A donor in a prolate valley

The masses along x, y and z are 1, 1 and 2. In effective atomic units H = ½p_x² + ½p_y² + 0.25p_z² − 1/r. Enclose E, the lowest level with L_z = m = 2 and even parity under z → −z, in the 3D continuum.

Bounds are rounded outwards (lower ones down, upper ones up). Gaps and percentages come from the printed numbers.

Lowering every inverse mass to 0.5 leaves a Coulomb level with n = 3, so E ≥ −1/(2·0.5·3²) ≥ −0.11112. The kinetic energy contains 0.25(p_x² + p_y² + p_z²) and 0.25(p_x² + p_y²). Each can take part of the charge, as a Coulomb problem in 3 and 2 dimensions with n ≥ 3 and 5/2. Shares in the ratio 4.5 : 3.125 give E ≥ −1/15.25 ≥ −0.06558. From above, the trial function r² e^(−λr) with nℓ = 3d has ⟨H⟩ = (13/28)λ² − (1/3)λ, and λ = 0.36 gives E ≤ −0.05982.

To prove E ≥ ε, show that H − ε has no negative eigenvalue. For a share t of the kinetic energy, write H − ε = [t(p² + λ²)/2 − 1/r] + W. The bracket is diagonal in the Sturmians, which are Coulomb functions with the common exponent λ and ⟨1/r⟩ = 1. Its entries are tλn − 1, with n = radial nodes + ℓ + 1, so only the first few are negative. W is a sum of squares ‖Xψ‖². Projecting each Xψ on a few Sturmians can only lower it, and leaves a finite matrix (Bazley–Fox).

Take t = 0.5, λ = 0.5 and ε = −0.06251, so that W = 0.25(p_x² + p_y²) + 0.00001. Drop the last term, which is positive. Let c₁ to c₉ be ψ's coefficients on (nℓ) = 3d, 4d, 5d, 5g, 6d, 6g, 7d, 7g, 7i. The bracket is nonnegative on all others, and on these it gives
  −0.25c₁² + 0.25c₃² + 0.25c₄² + 0.5c₅² + 0.5c₆² + 0.75c₇² + 0.75c₈² + 0.75c₉².
Projected on n ≤ 6, the term in p_x² + p_y² adds
  0.3200(c₁ + (31√6/192)c₂ − 0.03410c₃ + 0.2461c₄ − (√14/56)c₅ + (5√70/448)c₆ − (√14/112)c₇ + 0.03650c₈)²
  + 0.3633(c₂ + 0.4656c₃ − (√42/434)c₄ − (8√21/217)c₅ + 0.2361c₆ − (4√21/217)c₇ + 0.09229c₈)²
  + 0.3733(c₃ − (√3/54)c₄ + (5√6/36)c₅ − (√30/324)c₆ − (2√6/27)c₇ + 0.1982c₈)²
  + 0.3356(c₄ + (6√10/145)c₆ − 0.07904c₈ + 0.4429c₉)²
  + 0.2679(c₅ − (√5/45)c₆ + (2/3)c₇ − (√110/90)c₈)²
  + 0.1609(c₆ + (√22/11)c₈ − 0.1209c₉)²
  + 0.1250(c₇)²
  + 0.1250(c₈)²
  + 0.1250(c₉)².
The sum has the diagonal 0.0700, 0.413, 0.702, 0.605, 0.823, 0.690, 1.01, 0.928, 0.943. Eliminating c₉ down to c₁ gives the pivots 0.943, 0.928, 1.01, 0.684, 0.796, 0.577, 0.670, 0.352, 0.017. With no negative pivots, E ≥ −0.06251.

Now every square is projected on n ≤ N + 1 and ℓ ≤ max ℓ + 1. The upper bound is Rayleigh–Ritz's on n ≤ N, with its own λ, and both are checked in interval arithmetic.
N | max ℓ | functions | λ | t | lower | upper | gap/binding | seconds, given λ
3 | 2 | 1 | 0.5 | 0.49 | −0.06163 | −0.05979 | 0.030 | 0.03
4 | 3 | 2 | 0.45 | 0.49 | −0.06130 | −0.05982 | 0.024 | 0.03
5 | 4 | 4 | 0.5 | 0.48 | −0.060703 | −0.060624 | 0.0013 | 0.03
7 | 6 | 9 | 0.6 | 0.33 | −0.0606728 | −0.0606667 | 1.0e-4 | 0.05
9 | 8 | 16 | 0.6 | 0.33 | −0.06066922 | −0.06066853 | 1.1e-5 | 0.03
12 | 11 | 30 | 0.6 | 0.33 | −0.060668845 | −0.060668751 | 1.5e-6 | 0.03
16 | 12 | 54 | 0.8 | 0.18 | −0.0606687650 | −0.0606687606 | 7.3e-8 | 0.04
The binding energy obeys 0.0606687606 ≤ −E ≤ 0.0606687650, and relative gaps use its lower end. The earlier lower bounds fall short of the best upper one by 83% (heaviest mass), 8.1% (split charge) and 3.0% (the worked projection).

At N = 9 and ε = −0.06066922, W = 0.335(p_x² + p_y²) + 0.085p_z² + 0.00126922. Without the term in p_x² + p_y², the bound is −0.159; without p_z², the bound is −0.0634.

Keeping only the lowest angular momenta, at N = 9 and the same λ, with t searched afresh:
max ℓ | its weight in ψ at N = 16 (uncertified) | lower | upper
2 | 0.9825 | −0.06154 | −0.05982
4 | 0.0171 | −0.060687 | −0.060640
6 | 3.4e-4 | −0.06066955 | −0.06066784

The best Ritz function's moments (uncertified), with the first trial's in brackets, are ⟨1/r⟩ ≈ 0.121 (0.120), ⟨x² + y²⟩ ≈ 95.7 (92.6), ⟨z²⟩ ≈ 10.3 (15.4), ⟨p_x² + p_y²⟩ ≈ 0.108 (0.111) and ⟨p_z²⟩ ≈ 0.0272 (0.0185).

Other levels, bounded the same way:
sector | level | lower | upper | level − E ≥ | ≤
m = 0, even in z | 1 | −0.620761 | −0.620710 | −0.560093 | −0.560041
m = 0, odd in z | 1 | −0.185558 | −0.185557 | −0.124890 | −0.124888
m = 1, even in z | 1 | −0.141712 | −0.141700 | −0.081044 | −0.081031

The sector's lowest level of H + gp_z² is concave in g, and its slope is the mean ⟨p_z²⟩. So the chords between lower bounds at ±g and E ≤ −0.0606687606 enclose that mean.
g | lower at g | lower at −g | mean ≥ | ≤
0.07 | −0.0589385784 | −0.0628114303 | 0.0247 | 0.0307
0.007 | −0.0604803147 | −0.0608612220 | 0.02692 | 0.02750
0.0008 | −0.0606470285 | −0.0606905538 | 0.027165 | 0.027242